Stacking of close-packed layers, with J₁, J₂, J₃, K and L

An infinite stack of close-packed layers has each layer in position A, B or C, unlike the one below. Let σᵢ = +1 if the step to layer i is A→B, B→C or C→A, and −1 otherwise. The energy is the sum over i of w = −J₁σᵢ₋₁σᵢ − J₂σᵢ₋₂σᵢ − J₃σᵢ₋₃σᵢ − Kσᵢ₋₃σᵢ₋₂σᵢ₋₁σᵢ − Lσᵢ₋₅σᵢ₋₃σᵢ₋₂σᵢ. Bound the least energy per layer, E₀, over all sequences, for (J₁, J₂, J₃, K, L) = (−4, −6, 5, −1, −4), (6, −9, −6, 3, −4) and (5, −3, −5, −3, −3).

Call a layer h if its two neighbours have the same position, and c otherwise. Then σ changes sign exactly at the h layers, so the letters fix every term. A sequence is a walk v → v′ on 16 states, the last four symbols, and w(x) is the cost of appending x. For any function u, u(v′) − u(v) telescopes, so E₀ ≥ min [w + u(v′) − u(v)] over all steps. Any cycle's mean cost is an upper bound, and the best u reaches the minimum mean cycle.

For (−4, −6, 5, −1, −4), no step is cheaper than appending h to cchc, so E₀ ≥ −4 − 6 − 5 + 1 − 4 = −18. Let fₖ(v) = min [w + fₖ₋₁(v′)], with f₀ = 0, be the least cost of k steps from v.

v | w(c) | w(h) | f₁ | f₂ | f₃ | f₄ | f₅ | f₆
cccc | 10 | −10 | −10 | −10 | −28 | −36 | −40 | −50
ccch | 0 | 0 | 0 | −18 | −26 | −30 | −40 | −44
cchc | 18 | −18 | −18 | −26 | −30 | −40 | −44 | −50
cchh | −12 | 12 | −12 | −22 | −22 | −32 | −40 | −44
chcc | 2 | −2 | −2 | −10 | −22 | −32 | −32 | −42
chch | 8 | −8 | −8 | −12 | −22 | −26 | −32 | −40
chhc | 10 | −10 | −10 | −10 | −20 | −28 | −32 | −42
chhh | −4 | 4 | −4 | −22 | −26 | −32 | −40 | −44
hccc | 2 | −2 | −2 | −8 | −20 | −28 | −34 | −42
hcch | 8 | −8 | −8 | −20 | −30 | −30 | −40 | −48
hchc | 10 | −10 | −10 | −18 | −22 | −32 | −36 | −42
hchh | −4 | 4 | −4 | −14 | −18 | −24 | −32 | −36
hhcc | 10 | −10 | −10 | −18 | −30 | −40 | −40 | −50
hhch | 0 | 0 | 0 | −10 | −18 | −22 | −32 | −36
hhhc | 18 | −18 | −18 | −18 | −28 | −36 | −40 | −50
hhhh | −12 | 12 | −12 | −30 | −30 | −40 | −48 | −52

Cutting the walk into free pieces of k steps gives E₀ ≥ min fₖ/k = −18, −15, −10, −10, −48/5, −26/3. Karp's algorithm finds the cycle (chchh) = 10H, which gives E₀ ≤ −32/5, leaving gaps of 63%, 47%, 20%, 20%, 17%, 12%. Gaps are relative to the full range of the energy per layer, from the minimum to the maximum mean cycle, 92/5. Take u = min [fₖ + (32/5)k] over k = 0 to 6. Then no excess Δ = w + u(v′) − u(v) + 32/5 is negative:

v | u | Δ(c) | Δ(h)
cccc | −58/5 | 82/5 | 0
ccch | −8 | 0 | 26/5
cchc | −72/5 | 162/5 | 0
cchh | −46/5 | 0 | 92/5
chcc | −32/5 | 56/5 | 0
chch | −14/5 | 54/5 | 0
chhc | −18/5 | 28/5 | 0
chhh | −46/5 | 0 | 12/5
hccc | −18/5 | 2/5 | 0
hcch | −54/5 | 54/5 | 0
hchc | −32/5 | 82/5 | 0
hchh | −6/5 | 0 | 12/5
hhcc | −72/5 | 136/5 | 0
hhch | 0 | 0 | 26/5
hhhc | −58/5 | 108/5 | 0
hhhh | −86/5 | 0 | 92/5

Δ vanishes along hchh → chhc → hhch → hchc → chch → hchh, which repeats (chchh), the polytype 10H with layers ABCBABACAB, so E₀ = (J₁ + 3J₂ − 3J₃ − K − L)/5 = −32/5. No other cycle ties. A cheapest fault, …(chchh) hchchh (chchh)…, pays 12/5 on hchh → chhh. Now vary J₃ alone. As E₀ is concave, certificates at the crossings and limits (not shown) prove the whole table.

a ground state | E₀ | range
(cch) = 6H | 3 + J₃ | J₃ ≤ −12
(cchch) = 15R | (3J₃ − 9)/5 | −12 ≤ J₃ ≤ −6
(cchchhhhch) = 10H | (J₃ − 21)/5 | −6 ≤ J₃ ≤ −4
(cchh) = 12R | −5 | −4 ≤ J₃ ≤ 0
(chchhhh) = 14H | (−35 − J₃)/7 | 0 ≤ J₃ ≤ 7/2
(chchh) = 10H | (−17 − 3J₃)/5 | 7/2 ≤ J₃ ≤ 28/3
(chh) = 9R | (1 − 3J₃)/3 | J₃ ≥ 28/3

For (6, −9, −6, 3, −4), no step is cheaper than appending c to ccch, so E₀ ≥ −6 − 9 − 6 − 3 − 4 = −28.

v | w(c) | w(h) | f₁ | f₂ | f₃ | f₄ | f₅ | f₆
cccc | 10 | −10 | −10 | −38 | −42 | −62 | −66 | −78
ccch | −28 | 28 | −28 | −32 | −52 | −56 | −68 | −78
cchc | 4 | −4 | −4 | −24 | −28 | −40 | −50 | −56
cchh | −10 | 10 | −10 | −14 | −34 | −44 | −50 | −68
chcc | 2 | −2 | −2 | −22 | −28 | −46 | −52 | −62
chch | −20 | 20 | −20 | −24 | −36 | −46 | −52 | −70
chhc | −4 | 4 | −4 | −24 | −34 | −40 | −58 | −62
chhh | −2 | 2 | −2 | −8 | −34 | −40 | −50 | −60
hccc | 2 | −2 | −2 | −30 | −36 | −54 | −60 | −70
hcch | −20 | 20 | −20 | −24 | −44 | −48 | −60 | −70
hchc | −4 | 4 | −4 | −16 | −26 | −32 | −50 | −56
hchh | −2 | 2 | −2 | −6 | −26 | −36 | −42 | −60
hhcc | 10 | −10 | −10 | −30 | −34 | −54 | −58 | −70
hhch | −28 | 28 | −28 | −32 | −44 | −54 | −60 | −78
hhhc | 4 | −4 | −4 | −32 | −36 | −48 | −58 | −64
hhhh | −10 | 10 | −10 | −14 | −42 | −46 | −58 | −68

So E₀ ≥ min fₖ/k = −28, −19, −52/3, −31/2, −68/5, −13. Karp's algorithm finds the cycle (cchch) = 15R, which gives E₀ ≤ −10, leaving gaps of 90%, 45%, 37%, 28%, 18%, 15%. Gaps are relative to the full range, 20. Take u = min [fₖ + 10k] over k = 0 to 6. Then no excess Δ = w + u(v′) − u(v) + 10 is negative:

v | u | Δ(c) | Δ(h)
cccc | −22 | 20 | 0
ccch | −22 | 0 | 52
cchc | −4 | 12 | 0
cchh | −8 | 0 | 24
chcc | −6 | 4 | 0
chch | −10 | 0 | 40
chhc | −8 | 0 | 4
chhh | −4 | 0 | 4
hccc | −14 | 4 | 0
hcch | −14 | 0 | 36
hchc | 0 | 0 | 4
hchh | 0 | 0 | 8
hhcc | −14 | 20 | 0
hhch | −18 | 0 | 56
hhhc | −12 | 12 | 0
hhhh | −12 | 0 | 20

Δ vanishes along chch → hchc → chcc → hcch → cchc → chch, which repeats (cchch), the polytype 15R with layers ABCACBCABACABCB, so E₀ = (3J₂ + 3J₃ − J₁ − K − L)/5 = −10. No other cycle ties. A cheapest fault, …(cchch) ch (cchch)…, pays 4 on hchc → chch. Now vary J₃ alone.

a ground state | E₀ | range
(cch) = 6H | J₃ | J₃ ≤ −16
(cchch) = 15R | (3J₃ − 32)/5 | −16 ≤ J₃ ≤ −7/2
(cccchch) = 7H | (J₃ − 56)/7 | −7/2 ≤ J₃ ≤ 0
(ch) = 4H | −8 | 0 ≤ J₃ ≤ 20/3
(chchh) = 10H | (−20 − 3J₃)/5 | 20/3 ≤ J₃ ≤ 20
(c) = 3C | 4 − J₃ | J₃ ≥ 20

For (5, −3, −5, −3, −3), no step is cheaper than appending c to ccch, so E₀ ≥ −5 − 3 − 5 + 3 − 3 = −13.

v | w(c) | w(h) | f₁ | f₂ | f₃ | f₄ | f₅
cccc | 9 | −9 | −9 | −22 | −29 | −32 | −39
ccch | −13 | 13 | −13 | −20 | −23 | −30 | −37
cchc | −7 | 7 | −7 | −10 | −17 | −24 | −27
cchh | −9 | 9 | −9 | −22 | −31 | −38 | −45
chcc | 3 | −3 | −3 | −10 | −17 | −20 | −27
chch | −7 | 7 | −7 | −20 | −23 | −30 | −37
chhc | −13 | 13 | −13 | −22 | −29 | −36 | −39
chhh | −3 | 3 | −3 | −10 | −19 | −26 | −33
hccc | 3 | −3 | −3 | −16 | −23 | −26 | −33
hcch | −7 | 7 | −7 | −14 | −17 | −24 | −31
hchc | −13 | 13 | −13 | −16 | −23 | −30 | −33
hchh | −3 | 3 | −3 | −16 | −25 | −32 | −39
hhcc | 9 | −9 | −9 | −16 | −23 | −26 | −33
hhch | −13 | 13 | −13 | −26 | −29 | −36 | −43
hhhc | −7 | 7 | −7 | −16 | −23 | −30 | −33
hhhh | −9 | 9 | −9 | −16 | −25 | −32 | −39

So E₀ ≥ min fₖ/k = −13, −13, −31/3, −19/2, −9. Karp's algorithm finds the cycle (cchh) = 12R, which gives E₀ ≤ −6, leaving gaps of 47%, 47%, 29%, 23%, 20%. Gaps are relative to the full range, 15. Take u = min [fₖ + 6k] over k = 0 to 5. Then no excess Δ = w + u(v′) − u(v) + 6 is negative:

v | u | Δ(c) | Δ(h)
cccc | −11 | 15 | 0
ccch | −8 | 0 | 12
cchc | −1 | 0 | 6
cchh | −15 | 0 | 27
chcc | 0 | 4 | 1
chch | −8 | 0 | 12
chhc | −12 | 0 | 17
chhh | −3 | 0 | 3
hccc | −5 | 3 | 0
hcch | −2 | 0 | 0
hchc | −7 | 0 | 18
hchh | −9 | 0 | 15
hhcc | −5 | 15 | 0
hhch | −14 | 0 | 24
hhhc | −6 | 0 | 5
hhhh | −9 | 0 | 15

Δ vanishes along cchh → chhc → hhcc → hcch → cchh, which repeats (cchh), the polytype 12R with layers ABCACABCBCAB, so E₀ = K + L = −6. No other cycle ties. A cheapest fault, …(cchh) cchcchh (cchh)…, pays 1 on chcc → hcch. Now vary J₂ alone.

a ground state | E₀ | range
(ch) = 4H | 6 + J₂ | J₂ ≤ −22
(cchch) = 15R | (3J₂ − 14)/5 | −22 ≤ J₂ ≤ −7
(cch) = 6H | (J₂ − 14)/3 | −7 ≤ J₂ ≤ −4
(cchh) = 12R | −6 | −4 ≤ J₂ ≤ 4
(cccch) = 10H | (−26 − J₂)/5 | 4 ≤ J₂ ≤ 14
(c) = 3C | 6 − J₂ | J₂ ≥ 14